Boundary terms in a cluster bound for the Hubbard model on a chain with triangles, four-rings and four sites per cell at n = 5/4

Spin-½ electrons move on an infinite one-dimensional lattice with sites A, B, C and D in each cell. Each cell's bonds, with the far end's cell offset in brackets, are of four types:
  α: A–B, A–D, B–C, C–D
  β: A–C
  γ: B–D(1), D–B(1)
  δ: C–A(1)
Each site has four bonds.

  H = −Σ_bonds t T_ij + Σ_sites U d_i,

with T_ij = Σ_σ (c†_iσ c_jσ + h.c.), n_i = n_i↑ + n_i↓ and d_i = n_i↑ n_i↓. Here t = 1 and U = 5. There are n = 5/4 electrons per site, or 5 per cell, and e is the ground-state energy per site.

Take the cluster A0 B0 C0 A1 D1, with sites numbered 1 to 5 in that order. Sites are named by position, so B1 is site B of cell 1. Which equalities between the means of equivalent operators raise its lower bound on e most, starting from equal weights?

Bounds are rounded outwards (lower ones down, upper ones up). Gaps and percentages come from the printed numbers.

Averaging a ground state over the lattice's symmetries keeps its energy and gives equivalent terms equal means. The equivalent sites are A ~ C and B ~ D. So if a cluster operator h has the same total coefficient, for each type of term, as one cell of H − μ Σ n_i, then 4e − 5μ = ⟨h⟩, which is at least the lowest level λ of h over all sectors of particle number and Sᶻ. Each bound has its own best μ, and a cluster's means refer to a mixture of the lowest states of h with the right density. The cluster has the bonds α 12 23 45, β 13, γ 25, δ 34. Equal weights give
  h = −(4/3)(T_12 + T_23 + T_45) − (T_13 + T_34) − 2 T_25 + (10/3)(d_1 + d_3 + d_4) + 5(d_2 + d_5) − μ[(2/3)(n_1 + n_3 + n_4) + (n_2 + n_5)],
and e ≥ −0.2754 at μ ≈ 5.01. The largest sector has 100 states. Some of the means that should agree are (uncertified)
  d_1 0.244, d_3 0.301, d_4 0.395;
  d_2 0.298, d_5 0.359;
  T_12 0.968, T_23 0.275, T_45 0.799;
  n_1 1.152, n_3 1.230, n_4 1.350;
  n_2 1.213, n_5 1.299.

Upper bounds come from trial states. Uncorrelated sites, filled at random so as to minimize just the on-site terms, have energy 1.25. A Hartree–Fock state in a doubled cell (local spins up to 0.30, hardly any net spin) gives e ≤ 0.3258. Matrix-product states of bond dimension 16, 40 and 100 give e ≤ 0.2796, 0.2332 and 0.2104. A gap is the distance from a lower bound to 0.2104, relative to the energy 1.25 − 0.2104 = 1.0396 gained over the uncorrelated sites.

If operators F and G are equivalent in the lattice, a multiple of F − G may be added to h, and the best one forces ⟨F⟩ = ⟨G⟩. We write S_i for the spin at i, X_ij = Σ_σ (c†_iσ c_jσ + h.c.) n_i,−σ, Y_ij = Σ_σ (c†_iσ c_jσ + h.c.)(n_i,−σ − n_j,−σ)² and S_ij = ½ c†_i σ c_j + h.c. (σ being the Pauli matrices). For the five types of operator whose means disagree most, among simple ones on up to three orbitals, imposing just the most violated relation gives
  n_3 T_12 − n_1 T_23, with mean 0.961: e ≥ −0.2280;
  T_12 − T_23, with mean 0.693: e ≥ −0.2201;
  n_2 T_45 − n_5 T_23, with mean 0.605: e ≥ −0.2606;
  n_3 T_45 − n_4 T_23, with mean 0.584: e ≥ −0.2597;
  X_21 − X_23, with mean 0.444: e ≥ −0.2318.
Each step below makes such trials and keeps the best, reoptimizing all coefficients. An arrow is a translation, and ~ another symmetry.
step | F | G | their sites | ⟨F⟩, ⟨G⟩ before | both after | lower bound | its rise as a share of the starting gap
1 | T_12 | T_23 | A0 B0 ~ B0 C0 | 0.968, 0.275 | 0.593 | −0.2201 | 11%
2 | n_5 d_4 | n_2 d_1 | D1 A1 ~ B0 A0 | 0.577, 0.208 | 0.358 | −0.2038 | 3.4%
3 | X_43 | X_34 | A1 C0 ~ C0 A1 | 0.799, 0.700 | 0.737 | −0.2021 | 0.3%
4 | n_3 n_5 | n_2 n_4 | C0 D1 ~ B0 A1 | 1.623, 1.457 | 1.537 | −0.1992 | 0.6%
5 | X_42 | X_35 | A1 B0 ~ C0 D1 | −0.234, −0.325 | −0.279 | −0.1986 | 0.1%
6 | S_3·S_12 | S_1·S_23 | C0 A0 B0 ~ A0 B0 C0 | −0.072, −0.144 | −0.106 | −0.1941 | 0.9%
7 | S_2·S_3 | S_1·S_2 | B0 C0 ~ A0 B0 | −0.047, −0.075 | −0.058 | −0.1929 | 0.2%
8 | X_52 | X_25 | D1 B0 ~ B0 D1 | 0.878, 0.833 | 0.854 | −0.1920 | 0.2%
9 | Y_45 | Y_12 | A1 D1 ~ A0 B0 | 0.302, 0.258 | 0.267 | −0.1916 | 0.1%

Steps 2, 3, 4, 5, 6, 7, 8 and 9 bring in operators that h did not contain. Rounded to three decimals, the final certificate, at μ = 4.303, adds to h
  0.448(T_12 − T_23) + 0.281(n_5 d_4 − n_2 d_1) + 0.218(X_43 − X_34) − 0.011(n_3 n_5 − n_2 n_4) + 0.078(X_42 − X_35) + 0.564(S_3·S_12 − S_1·S_23) + 0.403(S_2·S_3 − S_1·S_2) + 0.19(X_52 − X_25) + 0.083(Y_45 − Y_12).
With 0, 1, 2, … electrons the lowest levels are about 0.00, −7.28, −13.67, −17.25, −20.17, −22.16, −22.281, −22.281, −21.28, −18.28, −14.42. The proved minimum gives e ≥ [−22.2814 + 4.303 × 5]/4 = −0.1916.

Optimizing the weights of H's terms imposes 8 relations and gives −0.1983. Whole families, with P_ij = c†_i↑ c†_i↓ c_j↓ c_j↑ + h.c. and R_kij = c†_k↑ c†_k↓ (c_i↓ c_j↑ + c_j↓ c_i↑) + h.c., add to that:
family | more relations | lower bound | share of that gap closed
+ X_ij | 9 | −0.1908 | 1.8%
+ S_k·S_ij | 7 | −0.1918 | 1.6%
+ n_k T_ij | 7 | −0.1937 | 1.1%
+ d_k S_i·S_j | 7 | −0.1938 | 1.1%
+ d_k T_ij | 7 | −0.1939 | 1.1%
+ R_kij | 7 | −0.1965 | 0.4%
+ n_k S_i·S_j | 7 | −0.1970 | 0.3%
+ Y_ij | 3 | −0.1972 | 0.3%
+ S_i·S_j | 3 | −0.1973 | 0.2%
+ n_i d_j | 9 | −0.1973 | 0.2%
+ P_ij | 3 | −0.1975 | 0.2%
+ d_i d_j | 3 | −0.1978 | 0.1%
+ the families on up to two orbitals together | 34 | −0.1864 | 2.9%
+ the families on up to three orbitals together | 78 | −0.1821 | 4.0%
The first eight families' largest mismatches at the optimized weights are X_42 −0.269 against X_35 −0.299; S_3·S_12 −0.078 against S_1·S_23 −0.137; n_1 T_23 0.684 against n_3 T_12 0.621; d_3 S_1·S_2 −0.006 against d_1 S_2·S_3 −0.038; d_1 T_23 0.127 against d_3 T_12 0.064; R_123 0.128 against R_312 0.097; n_3 S_1·S_2 −0.070 against n_1 S_2·S_3 −0.096; Y_45 0.305 against Y_12 0.264.
The families n_i n_j, T_ij and n_k n_i n_j, with six relations in all, gain next to nothing alone and have no row. The last row took 6 s from a warm start, and the nine chosen relations reach 90% of its gain over their starting point.

The gap 0.3925 of the best bound splits among the terms of H by the difference of their uncertified means:
term | coefficient per site | mean in the bound | in the best trial state | part of the gap
d_i on A and C | 2.5 | 0.334 | 0.311 | −0.058
d_i on B and D | 2.5 | 0.295 | 0.285 | −0.025
T_ij on α bonds | −1 | 0.597 | 0.527 | 0.070
T_ij on β bonds | −0.25 | 0.860 | 0.495 | 0.091
T_ij on γ bonds | −0.5 | 1.363 | 0.766 | 0.299
T_ij on δ bonds | −0.25 | 1.045 | 0.982 | 0.016

Result: −0.1821 ≤ e ≤ 0.2104, a gap of 38%. The lower bound comes from adding the families on up to three orbitals together, by a separate certificate that is not shown. The best mean-field energy found, 0.3258, is too high by 0.1154 to 0.5079.